Zero-range trimers of two neutrons in a spin singlet and a ¹⁷B core

Two neutrons in a spin singlet and a ¹⁷B core are at rest in the continuum, with orbital angular momentum L = 0. Units are MeV and fm, with ħ²/2m = 20.74 and 1.23. The n–¹⁷B and n–n pairs have zero-range s-wave forces, which act only while the third particle's wave number q is below Λ = 0.8. The scattering length is a₁ = −3, −10, −50, ∞, 50, 15 or 6 for the first, with a₂ = −18.7. Enclose the trimers' energies E = −B.

Bounds and ranges are rounded outwards (lower ends down, upper ends up), with λ and each entry of Schur's maximum rounded up. Percentage excesses come from the printed bounds.

Counting levels. Below the dimer threshold, the number of levels under −B equals the number of eigenvalues above 1 of the Skorniakov–Ter-Martirosian kernel K(q, q′) on 0 < q < Λ (Birman–Schwinger). With k = ħ²/2m, a pair ij and its spectator l have kinetic energy κp² + νq², where κ = kᵢ + kⱼ and ν = kₗ + kᵢkⱼ/κ, and d(q) is the pair's inverse scattering amplitude. Passing a particle k from a pair κ to a pair κ′ contributes w/(π sin φ) times the Legendre function Q₀(z) = artanh(1/z), where sin φ = k/√(κκ′) and w counts the exchanges:
n–¹⁷B has κ = 21.97 and ν ≈ 21.90, so d₁(q) = √(0.9969q² + 0.04552B) − 1/a₁;
n–n has κ = 41.48 and ν = 11.6, so d₂(q) = √(0.2797q² + 0.02411B) − 1/a₂;
w = 1 and sin φ ≈ 0.05599 give K₁₁ ≈ 5.686 Q₀[(21.97q² + 21.97q′² + B)/(2.46qq′)]/√(d₁(q) d₁(q′));
w = √2 and sin φ ≈ 0.6870 give K₁₂ ≈ 0.6552 Q₀[(41.48q² + 21.97q′² + B)/(41.48qq′)]/√(d₁(q) d₂(q′)).
K is symmetric, and its other blocks vanish. These decimals are rounded, and everything is calculated from the unrounded κ, ν and sin φ.

Scale invariance. At B = 1/a = 0 and without the cut-off, each block multiplies q^(is − 1/2) by 2w sinh(φs)/[s sin 2φ cosh(πs/2)], with q measured in units of √κ. At s = 0 these form the matrix [1.0021, 2.1456; 2.1456, 0], whose top eigenvalue is at most λ = 2.705. It falls to 1 at s₀ ∈ [1.11362, 1.11363], so when every a is infinite there is an Efimov tower, with energy ratios tending to exp(2π/s₀) ≈ 282. Since Q₀ is positive and falls as B grows, Schur's test rules out levels below −B if d(q) ≥ λq√(ν/κ) for all q < Λ. Take a₁ = −50. The worst q is Λ, so B ≤ max of κ(λΛ√(ν/κ) + 1/a)² − νΛ², that is of 86.7 and 42.0.

Sharper tests. A trace of K² or K⁴ below 1 also excludes levels. For two-sided bounds, K is interpolated at n Gauss points on each of about 6 panels (more at shallower depths). Analyticity bounds the error in the Hilbert–Schmidt norm by a δ ∝ 3⁻ⁿ, and no eigenvalue moves by more. For the lowest level:
test | B ≥ | B ≤ | its excess over the best lower bound | time
Schur's test | – | 86.7 | 18073% | <0.01 s
tr K² < 1 | – | 0.978 | 105% | 0.08 s
tr K⁴ < 1 | – | 0.557 | 17% | 0.07 s
n = 7, δ ≈ 0.088 | 0.25 | 0.82 | 72% | 0.1 s
n = 10, δ ≈ 0.0033 | 0.467 | 0.488 | 2.3% | 0.1 s
n = 14, δ ≈ 4.0×10⁻⁵ | 0.47695 | 0.47721 | 0.027% | 0.1 s
n = 19, δ ≈ 1.7×10⁻⁷ | 0.4770834 | 0.4770858 | 0.00050% | 0.2 s
At that level K's largest eigenvalues in size are about 1.000, −0.605, 0.207, −0.133 and 0.046; all but the 1 are slack in the traces. The leading eigenvector is 62% n–¹⁷B and 38% n–n. As the depth below threshold shrinks, the three highest eigenvalues rise (uncertified; the trace runs over all, unrounded):
depth | first | second | third | tr K²
50 | 0.0582 | 0.00039 | 4.0×10⁻⁶ | 0.004703
5 | 0.4308 | 0.0305 | 0.00274 | 0.2556
0.5 | 0.9905 | 0.2022 | 0.0440 | 1.402
0.05 | 1.320 | 0.4348 | 0.1432 | 2.654
0.005 | 1.435 | 0.5830 | 0.2408 | 3.319
5×10⁻⁵ | 1.461 | 0.6422 | 0.3053 | 3.574
5×10⁻⁷ | 1.462 | 0.6434 | 0.3076 | 3.582

The spectrum, with n = 19 (14 for the last column) and up to five levels. Depths are measured from the threshold.
a₁ | threshold B | depths of the levels | any other is shallower than
−3 | 0 | none found | 1×10⁻⁸
−10 | 0 | [0.1945, 0.1946] | 1×10⁻⁸
−50 | 0 | [0.4770, 0.4771] | 1×10⁻⁸
∞ | 0 | [0.5651, 0.5652]; [2.662×10⁻⁷, 2.664×10⁻⁷] | 1×10⁻⁸
50 | 0.008788 | [0.6518, 0.6519]; [0.0004195, 0.0004197] | 9×10⁻⁷
15 | 0.09764 | [0.8164, 0.8165] | 1×10⁻⁵
6 | 0.6103 | [1.008, 1.009] | 6×10⁻⁵
At a₁ = −10 and −50 the trimer is Borromean, as no pair binds.